Barta's bound for the XXZ model on a 19-site fragment of the honeycomb lattice

For 19 spins 1/2, H = Σ (SᵢˣSⱼˣ + SᵢʸSⱼʸ + 2 SᵢᶻSⱼᶻ) over 21 bonds: 1–2, 1–4, 3–4, 3–6, 4–7, 5–6, 6–9, 7–8, 7–10, 8–11, 9–10, 9–13, 10–14, 11–15, 12–13, 13–16, 14–15, 14–17, 16–17, 17–18, 18–19. Bound the lowest energy E with total Sᶻ = 1/2, and the step from E to the lowest energy with Sᶻ = 3/2.

Bounds are rounded outwards (lower ones down, upper ones up) unless marked “about”, and the stars' minima are rounded down. Errors and the step's range come from the printed bounds.

Rotating the sublattice {2,4,6,8,10,13,15,17,19} by π about z (Marshall) makes every exchange element −1/2, so E ≥ min Hψ/ψ for any ψ > 0 on the 92,378 configurations with 9 spins down. If a counts antiparallel bonds, ψ = 1 has Hψ/ψ = 10.5 − 1.5a. As a is at most 21 and averages 21×2×9×10/(19×18) = 210/19, −21 ≤ E ≤ −6.078.

Take ψ = tᵃ with t = 1.55. Exchanging an antiparallel bond's spins adds −½t^(the change in a) to the diagonal energy. The worst configuration at each a:
a | configurations | down spins of the worst | Hψ/ψ
21 | 1 | {2,4,6,8,10,13,15,17,19} | −10.5 − ½(2t⁻¹ + 4t⁻² + 8t⁻³ + 7t⁻⁴) ≥ −13.659
20 | 4 | {2,4,6,8,10,13,15,17,18} | −9.5 − ½(t + 2t⁻¹ + 5t⁻² + 6t⁻³ + 6t⁻⁴) ≥ −13.287
19 | 24 | {2,4,6,8,10,13,15,16,18} | −8.5 − ½(t + 1 + 4t⁻¹ + 5t⁻² + 4t⁻³ + 4t⁻⁴) ≥ −12.990
18 | 115 | {2,4,6,8,10,13,15,16,19} | −7.5 − ½(t³ + t + 1 + 2t⁻¹ + 5t⁻² + 4t⁻³ + 4t⁻⁴) ≥ −13.207
17 | 443 | {2,4,6,8,9,13,15,17,19} | −6.5 − ½(t⁴ + 2 + 6t⁻¹ + 4t⁻² + 4t⁻³) ≥ −13.692
16 | 1408 | {2,4,6,8,9,13,15,17,18} | −5.5 − ½(t⁴ + t + 3 + 6t⁻¹ + 3t⁻² + 2t⁻³) ≥ −13.490
15 | 3542 | {1,4,6,8,9,13,15,17,18} | −4.5 − ½(t⁴ + 2t + 4 + 6t⁻¹ + 2t⁻²) ≥ −13.288
14 | 7090 | {2,4,6,8,9,13,15,16,19} | −3.5 − ½(t⁴ + t³ + t² + 2t + 1 + 3t⁻¹ + 3t⁻² + 2t⁻³) ≥ −13.360
13 | 11,411 | {2,3,6,8,9,13,15,17,18} | −2.5 − ½(t⁴ + t³ + t² + 3t + 2 + 3t⁻¹ + 2t⁻²) ≥ −13.159
12 | 14,870 | {2,4,6,9,11,13,15,16,19} | −1.5 − ½(t⁴ + 2t³ + 2t² + t + 2 + 2t⁻¹ + 2t⁻³) ≥ −13.202
11 | 15,974 | {2,3,6,8,9,11,13,17,18} | −0.5 − ½(t⁴ + 2t³ + 3t² + 2t + 1 + 2t⁻¹) ≥ −13.409
10 | 14,704 | {2,3,6,9,10,11,14,17,18} | 0.5 − ½(2t⁴ + 2t³ + t² + 3t + 1 + t⁻²) ≥ −13.231
9 | 11,067 | {2,5,7,8,10,12,14,17,18} | 1.5 − ½(2t⁴ + 2t³ + 3t² + 2t) ≥ −13.150
8 | 6804 | {2,3,6,9,10,11,14,15,19} | 2.5 − ½(3t⁴ + t³ + 2t² + 2t) ≥ −11.973
7 | 3314 | {1,3,4,5,6,14,15,16,17} | 3.5 − ½(3t⁴ + 2t³ + t² + t) ≥ −10.859
6 | 1213 | {1,2,5,6,9,10,11,14,15} | 4.5 − ½(3t⁴ + 2t³ + t²) ≥ −9.084
5 | 328 | {1,2,4,7,9,10,12,13,16} | 5.5 − ½(2t⁴ + 3t³) ≥ −5.858
4 | 58 | {5…11,14,15} | 6.5 − ½(3t⁴ + t³) ≥ −4.020
3 | 8 | {1…7,9,10} | 7.5 − ½(2t⁴ + t³) ≥ −0.134
So E ≥ −13.692. Raising t worsens the row a = 17, and lowering it a = 21. Numerically, those values of a hold 9.5% and 41% of the true state's weight.

For comparison, a star of d bonds with Sᶻ = m has its lowest level at −Δ/4 − ½√((d+1)²/4 + (Δ² − 1)m²) if |m| ≤ (d − 1)/2, where Δ = 2 is the zz coupling. Its polarized states, at Δd/4, lie higher. H is the sum of the stars of 1, 2 and 3 bonds around {2,4,6,8,10,13,15,17,19}, with the minima −0.5 − 2/4, −0.5 − ½√(1.5² + 3×0.5²) and −0.5 − ½√(2² + 3×1²), so E ≥ −2×1 − 2×1.367 − 5×1.823 = −13.849.

The eigenvector certifies −12.45364 ≤ E ≤ −12.45363. Barta's and Rayleigh's bounds, each optimized, with parameters counted after symmetry and errors relative to that upper end:
  tᵃ (1 parameter, 0.2 s): −13.677 (9.8%) and −11.383 (8.6%)
  a factor per bond and site (21 parameters, 1 s): −13.082 (5.0%) and −12.117 (2.7%)
  + pairs at distance 2 (38 parameters, 4 s): −12.868 (3.3%) and −12.344 (0.88%)
  + all pairs (90 parameters, 26 s): −12.673 (1.8%) and −12.410 (0.35%)
Rayleigh's best t is about 2.373, and at its unrounded value Barta's bound is about −61.4.

With 8 spins down, such functions give [−11.739, −11.319]. So by them alone the step lies between −11.739 + 12.41 = 0.671 and −11.319 + 12.673 = 1.354. That sector's eigenvector certifies [−11.41292, −11.41291], and the two eigenvectors narrow the difference to [1.04071, 1.04073].